Certified bond orders and spin densities of the anion of naphthalene in the Hubbard model

The neutral parent is C₁₀H₈, with the SMILES c1ccc2ccccc2c1. Its 10 carbons, numbered in that order, have one π orbital each, and the 11 bonds are 1–2–…–10, 1–10 and 4–9. The Hamiltonian is H = −t Σ hᵢⱼ + U Σ nᵢ↑nᵢ↓, where hᵢⱼ = Σσ (c†ᵢσ cⱼσ + h.c.) hops along a bond. Here t = 1 and U = 2, so energies are in units of t.

Consider the lowest state of this finite lattice model with 11 π electrons and total spin S = Sᶻ = 1/2, or the equal mixture if there are several. We bound its expectation values of 12 local operators X, such as h₁₂, Sᶻ₃, n₄↑n₄↓ and S₁·S₂. A bond's order is ⟨hᵢⱼ⟩/2.

Bounds are rounded outwards (lower ones down, upper ones up). Ratios and percentages come from the printed numbers.

The Hückel levels are ±2.303, ±1.618, ±1.303, ±1 and ±0.618, so 11 free electrons leave an open shell, with one in the orbital at 0.618. Atom by atom, the frontier orbital is (0.26, 0.26, −0.43, 0, 0.43, −0.26, −0.26, 0.43, 0, −0.43) at 0.618. A Lanczos vector of spin 1/2 over 52,920 determinants shows that the lowest doublet has ⟨H⟩ ≤ −7.6598, against −7.0931 for the best determinant found, a correlation energy of 0.5667. So that doublet's ⟨X⟩ lies between the least and greatest values over all moments that obey its ceiling on ⟨H⟩, make ⟨A†B⟩ a positive semidefinite matrix, and have ⟨A†Z⟩ = 0 for Z = Σnᵢ − 11 and the total Sᶻ − 1/2 and S⁺. They are also invariant under the four permutations of the atoms that preserve H. A and B run over 1, cᵢσ, nᵢ, nᵢ↑nᵢ↓, cᵢ↑cᵢ↓ and the spins Sᵢ and the families below, together with adjoints, spin-rotated images and i ↔ j.

level | added | moments | ⟨H⟩ ≥ | room under the ceiling | room/correlation energy | seconds for all X
1 | nᵢ↓cᵢ↑ on the 10 atoms | 259 | −8.1846 | 0.5248 | 93% | 5.8
2 | Sᶻᵢcⱼ↑ + S⁻ᵢcⱼ↓ on the 11 bonds | 563 | −7.9112 | 0.2514 | 44% | 20
3 | Sᶻᵢcₖ↑ + S⁻ᵢcₖ↓ on the 14 pairs i, k two bonds apart; nᵢcⱼ↑ on the 11 bonds | 1939 | −7.8233 | 0.1635 | 29% | 400
4 | stationarity conditions, ⟨[H, A†B]⟩ = 0, true of any eigenstate, for A and B of the form cᵢ↑ or nᵢ↓cᵢ↑ | 1996 | −7.8221 | 0.1623 | 29% | 420

Each end of each interval on ⟨X⟩ has its own verified certificate.

X | free electrons | level 1 | level 2 | level 3 | level 4 | symmetry-averaged trial state
h₁₂ | 1.345 | [0.47, 1.68] | [0.73, 1.58] | [0.852, 1.522] | [0.928, 1.412] | 1.286
h₁,₁₀ | 1.226 | [0.72, 1.59] | [0.87, 1.46] | [0.933, 1.389] | [1.027, 1.328] | 1.159
h₃₄ | 1.109 | [0.61, 1.33] | [0.77, 1.27] | [0.845, 1.235] | [0.922, 1.155] | 1.069
h₄₉ | 1.036 | [0.03, 1.62] | [0.34, 1.46] | [0.480, 1.365] | [0.649, 1.177] | 0.992
h₁₂ − h₄₉ | 0.309 | [−0.76, 1.29] | [−0.41, 0.99] | [−0.264, 0.836] | [−0.024, 0.572] | 0.294
Sᶻ₁ | 0.035 | [−0.12, 0.22] | [−0.08, 0.16] | [−0.052, 0.126] | [−0.020, 0.101] | 0.023
Sᶻ₃ | 0.090 | [−0.13, 0.25] | [−0.07, 0.21] | [−0.027, 0.191] | [0.000, 0.151] | 0.111
Sᶻ₄ | 0.000 | [−0.21, 0.26] | [−0.16, 0.18] | [−0.130, 0.139] | [−0.078, 0.101] | −0.019
n₃↑n₃↓ | 0.340 | [0.06, 0.38] | [0.12, 0.35] | [0.152, 0.331] | [0.178, 0.295] | 0.262
n₄↑n₄↓ | 0.250 | [0.04, 0.46] | [0.09, 0.38] | [0.118, 0.341] | [0.150, 0.300] | 0.219
S₁·S₂ | −0.168 | [−0.63, 0.63] | [−0.44, −0.03] | [−0.375, −0.085] | [−0.354, −0.098] | −0.240
S₄·S₉ | −0.101 | [−0.65, 0.65] | [−0.38, 0.08] | [−0.307, 0.034] | [−0.284, 0.019] | −0.132

No level proves that bond 1–2 has a higher order than 4–9, that the interaction lowers ⟨n₄↑n₄↓⟩, that the interaction lowers ⟨S₁·S₂⟩ or that the spin density on atom 4 is negative, as in the trial state. Subtracting level 4's intervals of h₁₂ and h₄₉ would give [−0.249, 0.763], 1.70 times as wide as bounding the difference itself. Stationarity narrows the intervals by 11% for S₄·S₉ up to 46% for h₁₂ − h₄₉.

A worse trial state raises the ceiling. At level 3 the interval for h₄₉ then grows like this:

ceiling raised by | room | interval | width/√room
0 | 0.1635 | [0.480, 1.365] | 2.2
0.2 | 0.3635 | [0.227, 1.535] | 2.2
0.5 | 0.6635 | [−0.050, 1.691] | 2.1
2 | 2.1635 | [−0.909, 1.982] | 2.0

From the first row to the third, the width goes as the room to the power 0.48, near the ½ expected if the least energy at fixed ⟨X⟩ is quadratic in ⟨X⟩.